Quantum bond vibrations in a C₈H₈²⁻ skeleton with one four-membered ring

In a Su–Schrieffer–Heeger model without Coulomb terms, 10 π electrons in all, each of spin ½, move on 8 carbon atoms, bonded along 1–2–3–4–5–6–7–8–5. The one-electron matrix h has −t on each of the 8 bonds, and each t is the coordinate of its own untruncated oscillator, with the potential (t − 1)²/κ and the quantum ω. In units of an unstrained bond's hopping, κ = 0.8 and ω = 0.2. Enclose the ground energy E, counted from the free oscillators' zero-point energy.

Bounds are rounded outwards (lower ones down, upper ones up), and both terms of a bond's energy are rounded so as to lower it. The tables' gaps come from the printed numbers.

At t = 1, det(x + h) = x²(x⁶ − 8x⁴ + 17x² − 8). The occupied Hückel levels are −2.194, −1.590, −0.811, 0, 0, which give −9.190. A Lewis structure that doubles 1–2, 3–4, 5–8, at t = 1.8, gives E ≤ −3·2.8 = −8.4.

At any geometry the electrons' energy is at least −tr|X| + 2μ, with X = h − μ, and tr|X| ≤ tr(A + XA⁻¹X)/2 for every matrix A > 0. That is quadratic in the t's, so H lies above a set of softened harmonic oscillators. For μ = 0 and a diagonal A, each atom adds −A/2. A bond gains −ct², with c the mean of 1/A on its two atoms, and its ground energy is −c/(1 − κc) + (ω/2)(√(1 − κc) − 1).
A = 2.2, as in McClelland's bound, gives E ≥ −8·1.1 − 8(0.7143 + 0.0203) = −14.6768. Better, take A = 1.7 on the one atom with one bond, 2.2 on the six atoms with two bonds and 2.6 on the one atom with three bonds:
one bond of type 1–2: c = 195/374, 1 − κc = 109/187, energy −0.8945 − 0.0237
four bonds of type 2–2: c = 5/11, 1 − κc = 7/11, energy −0.7143 − 0.0203
three bonds of type 2–3: c = 60/143, 1 − κc = 95/143, energy −0.6316 − 0.0185
So E ≥ −(1·1.7 + 6·2.2 + 1·2.6)/2 − 1·0.9182 − 4·0.7346 − 3·0.6501 = −14.5569.

From above, relaxing the bonds to t = 1 + κp, with p the bond order, moves the levels to −3.10, −2.39, −1.34, 0, 0, at an elastic cost of 2.249. From the unrounded levels, that determinant gives E ≤ −11.421, and mixing in states with one phonon and one electron–hole pair gives E ≤ −11.486 (20 ms). The unrounded levels' HOMO–LUMO gap goes from 0.811 to 1.344. The tables give upper minus lower bound relative to the upper bound's gain over Hückel, here 2.296. The choice A = |X|, with μ at the Fermi level, makes the inequality exact at one geometry. At the relaxed one its diagonal is 1.59, 2.12, 1.91, 2.01, 2.14, 1.69, 1.87, 1.69. The first two rows are worked above, and the last bound is a separate certificate with a full matrix A.
A | E ≥ | gap
a number | −14.6768 | 139%
by number of bonds | −14.5569 | 134%
|X| with every t ≈ 1.46 | no bound: the oscillators are unstable | undefined
|X| at the relaxed geometry | no bound: the oscillators are unstable | undefined
optimized (30 ms) | −11.733 | 11%

The optimized A leaves frequencies of 0.39, 0.52, 0.59, 0.64, 0.64, 0.69, 0.77, 0.83 times ω. Against the determinant it loses 0.312, 5.9% of that in the potential's minimum and 94.1% in zero-point energy, while the phonon admixture gains 0.065. Uncertified:
bonds | Hückel p | relaxed t | mean t in the lower bound
1–2 | 0.82 | 1.69 | 1.65
2–3 | 0.54 | 1.38 | 1.40
3–4 | 0.66 | 1.55 | 1.52
4–5 | 0.62 | 1.50 | 1.47
5–6, 5–8 | 0.41 | 1.31 | 1.31
6–7, 7–8 | 0.57 | 1.47 | 1.45

one change | range of relaxed t | E ≥, relaxed A | E ≥, optimized A | E ≤ | gap
ω = 0.03 | as above | unstable | −11.471 | −11.431 | 1.8%
ω = 0.3 | as above | unstable | −11.876 | −11.514 | 16%
ω = 0.5 | as above | unstable | −12.146 | −11.562 | 25%
ω = 1 | as above | unstable | −12.757 | −11.657 | 45%
κ = 0.1 | 1.04 to 1.08 | −9.517 | −9.515 | −9.478 | 13%
κ = 0.2 | 1.08 to 1.17 | −9.841 | −9.837 | −9.765 | 13%
κ = 0.3 | 1.12 to 1.25 | −10.164 | −10.156 | −10.053 | 12%
κ = 1.2 | 1.45 to 2.06 | unstable | −12.993 | −12.633 | 10%
κ = 1.5 | 1.55 to 2.34 | unstable | −13.951 | −13.495 | 11%